The Ising ferromagnet in a field on the square lattice with axial second neighbours, from its Lee–Yang zeros

The infinite square lattice with axial second neighbours has a site at each integer (r₁,r₂). Bonds join sites that differ by (1,0), (0,1) or (2,0). Relative to all spins up, each bond of unlike spins has weight u = e^(−2βJ) = 3/5, and each down spin z = e^(−2βh) = 1/3. Bound p = lim (ln Z)/N per site.

Bounds, including that on the zeros' angle, are rounded outwards (lower ones down, upper ones up). Gaps come from the printed numbers.

By Lee and Yang all zeros lie at z = e^(iθ), so p is the mean of g(x) = ½ ln(4/9 + (1/3)x) over x = 2 − 2cos θ in [0, 4], and g's derivatives alternate in sign. The cluster expansion p = Σ bₖzᵏ gives cₖ = ⟨cos kθ⟩ = −k bₖ, and then ⟨x⟩ = 2 − 2c₁, ⟨x²⟩ = 6 − 8c₁ + 2c₂, and so on.

A cell has one site of coordination 6, three bonds, one triangle and three four-rings. Expanding the density of down spins on Weitz's tree of self-avoiding walks gives:
b₁ = u⁶, so c₁ ≈ −0.04666
b₂ = 3u¹⁰ − (7/2)u¹², so c₂ ≈ −0.02104
b₃ = u¹² + 12u¹⁴ − 33u¹⁶ + (61/3)u¹⁸, so c₃ ≈ −0.01301
b₄ = u¹⁴ + 10u¹⁶ + 39u¹⁸ − (497/2)u²⁰ + 344u²² − (583/4)u²⁴, so c₄ ≈ −0.009269
b₅ = u¹⁶ + 16u¹⁸ + 52u²⁰ + 17u²² − 1542u²⁴ + 3899u²⁶ − 3615u²⁸ + (5861/5)u³⁰, so c₅ ≈ −0.007078
b₆ = 2u¹⁸ + 24u²⁰ + 114u²² + (103/2)u²⁴ − 1002u²⁶ − 7308u²⁸ + 34960u³⁰ − (110475/2)u³² + 38535u³⁴ − (60835/6)u³⁶, so c₆ ≈ −0.005761
The next cₖ are about −0.00487, −0.00424.

For k = 0, 1, …, the moments mₖ = ⟨xᵏ⟩ begin 1, 32708/15625, then about 6.33116, 21.1732, 74.2367, 267.545. The means of (4 − x)xᵏ begin 29792/15625, then about 2.04208, 4.15147, 10.4561, 29.4019. These means, and the rules and series below, use the unrounded cₖ.

A Gauss, Radau or Lobatto rule replaces the spectrum by a few weighted nodes with the same moments up to order K, fixing none, one or both ends of x's range as nodes. The others are the roots of a polynomial that is orthogonal under the weight which vanishes at those ends. The rule integrates a Hermite interpolant of g, whose remainder has one sign, so rules with a node at 0 give lower bounds and the others upper bounds.
K = 1: Lobatto gives 0.4767 g(0) + 0.52333 g(4) ≈ −0.1933 + 0.1506, so p ≥ −0.043.
   Gauss gives g(2.093), so p ≤ 0.067.
K = 2: Radau gives 0.3079 g(0) + 0.6921 g(3.024) ≈ −0.125 + 0.129, so p ≥ 0.004.
   Radau gives 0.6510 g(1.071) + 0.3490 g(4) ≈ −0.0720 + 0.1004, so p ≤ 0.029.
K = 3: Lobatto gives 0.22555 g(0) + 0.51066 g(2.033) + 0.26379 g(4) ≈ −0.0915 + 0.0294 + 0.0759, so p ≥ 0.0138.
   Gauss, from the roots of x² − 4.0632x + 2.1745, gives 0.4779 g(0.6341) + 0.5221 g(3.429) ≈ −0.10081 + 0.12064, so p ≤ 0.0199.
K = 4: Radau, from the roots of x² − 5.03712x + 5.11996, gives 0.1771 g(0) + 0.4020 g(1.413) + 0.4209 g(3.625) ≈ −0.0718 − 0.0178 + 0.1057, so p ≥ 0.0161.
   Radau, from the roots of x² − 3.05940x + 1.09934, gives 0.37553 g(0.41586) + 0.41339 g(2.6435) + 0.21108 g(4) ≈ −0.1013 + 0.0583 + 0.0607, so p ≤ 0.0177.

Gaps are relative to the last row's midpoint, p ≈ 0.0169.
K | p ≥ | p ≤ | gap/p
5 | 0.01669 | 0.01714 | 2.7%
6 | 0.01685 | 0.01699 | 0.83%
7 | 0.016899 | 0.016936 | 0.22%
8 | 0.016912 | 0.016924 | 0.071%
These rules and 8 exact moments took 2 s. Up to K = 1 the lower rules don't beat the trivial p ≥ 0. The cluster expansion begins with about 0.01555 + 0.001169 + 0.0001606 + 2.861×10⁻⁵ ≈ 0.01691. Over a range of z, until the bounds grow wide, K = 8 gives:
z | p ≥ | p ≤
1/10 | 0.004775 | 0.004776
1/4 | 0.012399 | 0.012401
1/3 | 0.016912 | 0.016924
1/2 | 0.02650 | 0.02692

The magnetization is M = ⟨(8/9)/(4/9 + (1/3)x)⟩. That function's derivatives have the opposite signs, so the K = 8 rules swap sides and give 0.96285 ≤ M ≤ 0.96305. The lowest node of the upper rule for p, x = 0.132, proves that zeros come within 0.366 radians of z = 1.